One electron on the bare nuclei of CH₅NOSi (SMILES NC(=O)[SiH3])

The 9 nuclei of CH₅NOSi are fixed by this idealized Z-matrix, in bohr and degrees:
N1
C2 N1 2.6
O3 C2 2.3 N1 122
Si4 C2 3.6 N1 121 O3 180
H5 N1 1.9 C2 118 O3 0
H6 N1 1.9 C2 124 O3 180
H7 Si4 2.8 C2 113 N1 −120
H8 Si4 2.8 C2 113 N1 120
H9 Si4 2.8 C2 109 N1 0
One nonrelativistic electron in ℝ³ has H = −½Δ − Σ Zᵢ/rᵢ in atomic units. We enclose the deepest levels of this ion, CH₅NOSi³⁹⁺.

Bounds are rounded outwards (lower ones down, upper ones up). Percentages come from the printed numbers.

Near a nucleus Z, the other 8 attract by Φ + U₁ + U₂ + …, where the multipole Uₗ has the angular mean square (Mₗrˡ)²/(2l+1), so M₁ is the field. Its 1s level should be near e = −Z²/2 − Φ. Distances are shown rounded, but all sums use them unrounded.
O3: Φ = 7/4.29 + 6/2.3 + 14/5.08 + 1/4.72 + 1/6.02 + 2×1/6.20 + 1/7.28 ≈ 7.837, so e ≈ −39.837. The fields, 1.1 from C2, 0.54 from Si4, 0.38 from N1, 0.045 from H5 and 4 more, combine to M₁ = 1.98; M₂ = 0.599 and M₃ = 0.221.
Si4: Φ = 7/5.42 + 6/3.6 + 8/5.08 + 1/7.16 + 1/5.72 + 3×1/2.8 ≈ 5.920, so e ≈ −103.920. The fields, 0.46 from C2, 0.31 from O3, 0.24 from N1, 0.13 from H7 and 4 more, combine to M₁ = 0.864; M₂ = 0.172 and M₃ = 0.075.

Cutting space into disjoint balls and their exterior, with Neumann conditions, lowers every level. For a nucleus alone in a ball of radius d, the slopes of hydrogen's regular s and p solutions at Zd give floors, in units of Z²: Si (d = 1) has its first two levels above −0.501×196 and −0.127×196; O (d = 1) has its first two levels above −0.501×64 and −0.159×64; N (d = 0.7) has no level under −0.508×49; C (d = 0.7) has no level under −0.522×36; H (d = 0.6) has no level under −2.557. In N1's ball the others attract by at most Σ Z/(distance − 0.7) ≈ 6/1.9 + 8/3.59 + 14/4.72 + 2×1/1.2 + 2×1/6.63 + 1/5.17, which rounds up to 10.6. The exterior's potential is harmonic, so it is lowest on some ball's surface. For each ball, here are that attraction, the floors under its first two levels, and the floor under the potential on its surface.
ball | others | first | second | surface
N1 | 10.6 | −35.5 | – | −20.6
C2 | 14.8 | −33.6 | – | −23.4
O3 | 11.2 | −43.3 | −21.4 | −19.2
Si4 | 7.9 | −106.1 | −32.8 | −21.9
H6 (the worst H) | 12.3 | −14.9 | – | −14.0
So at most 2 levels lie under ρ = −35.5, set by N1's first level, and the ground energy is at least −106.1, against −800 for the united atom. The balls tried give no ρ a full hartree above the 1s levels of C and N, so those aren't enclosed.

With that count, Temple's lower bound lies about σ²/(−35.5 − e) under the energy of a trial function with variance σ². A plain 1s has σ² ≈ M₁²/Z² + 9M₂²/2Z⁴ + 45M₃²/Z⁶. The factor 1 + Σ Uₗ(1/(lZ²) + r/((l+1)Z)), over l ≤ L, cancels those multipoles and gains about 9M₁²/4Z⁴ + 15M₂²/2Z⁶ + 525M₃²/8Z⁸.
O3: σ² ≈ 1.98²/64 + 0.599²/910 + 0.221²/5825 ≈ 0.062, and with every remainder bounded it is at most 0.062, costing 0.062/4.34 = 0.014. Polarizing gains 0.0022 + 1.0×10⁻⁵ + 1.9×10⁻⁷, and leaves σ² ≤ 0.00060, 5.1×10⁻⁵, 3.9×10⁻⁵ for L = 1, 2, 3.
Si4: σ² ≈ 0.864²/196 + 0.172²/8537 + 0.075²/167323 ≈ 0.0038, and with every remainder bounded it is at most 0.0039, costing 0.0039/68.4 = 5.7×10⁻⁵. Polarizing gains 4.4×10⁻⁵ + 2.9×10⁻⁸ + 2.5×10⁻¹⁰, and leaves σ² ≤ 3.9×10⁻⁶, 5.0×10⁻⁸, 1.4×10⁻⁸ for L = 1, 2, 3.

Lehmann's method treats the 2 functions together: if (H−λ)(H−ρ) is negative on the span of m of them, m levels lie between λ and ρ. Terms between sites are bounded by Cauchy–Schwarz. This and Ritz's upper bounds take 0.2 s of interval arithmetic. The table has each level's enclosure without polarization, its widths before rounding as L grows, and the best enclosure.
level | near | L=0 | widths at L=1, 2, 3 | best | width/Φ
1 | Si4 | [−103.920457, −103.920400] | 6×10⁻⁸, 7×10⁻¹⁰, 2×10⁻¹⁰ | [−103.920444582, −103.920444581] | 2×10⁻⁸%
2 | O3 | [−39.852, −39.836] | 0.0001, 1×10⁻⁵, 8×10⁻⁶ | [−39.839092, −39.839084] | 0.0001%

To more digits O3's e is in [−39.8369047, −39.8369046], so level 2 lies between 0.00217 and 0.00219 below it. The balls' −106.1 was 2.1% too low.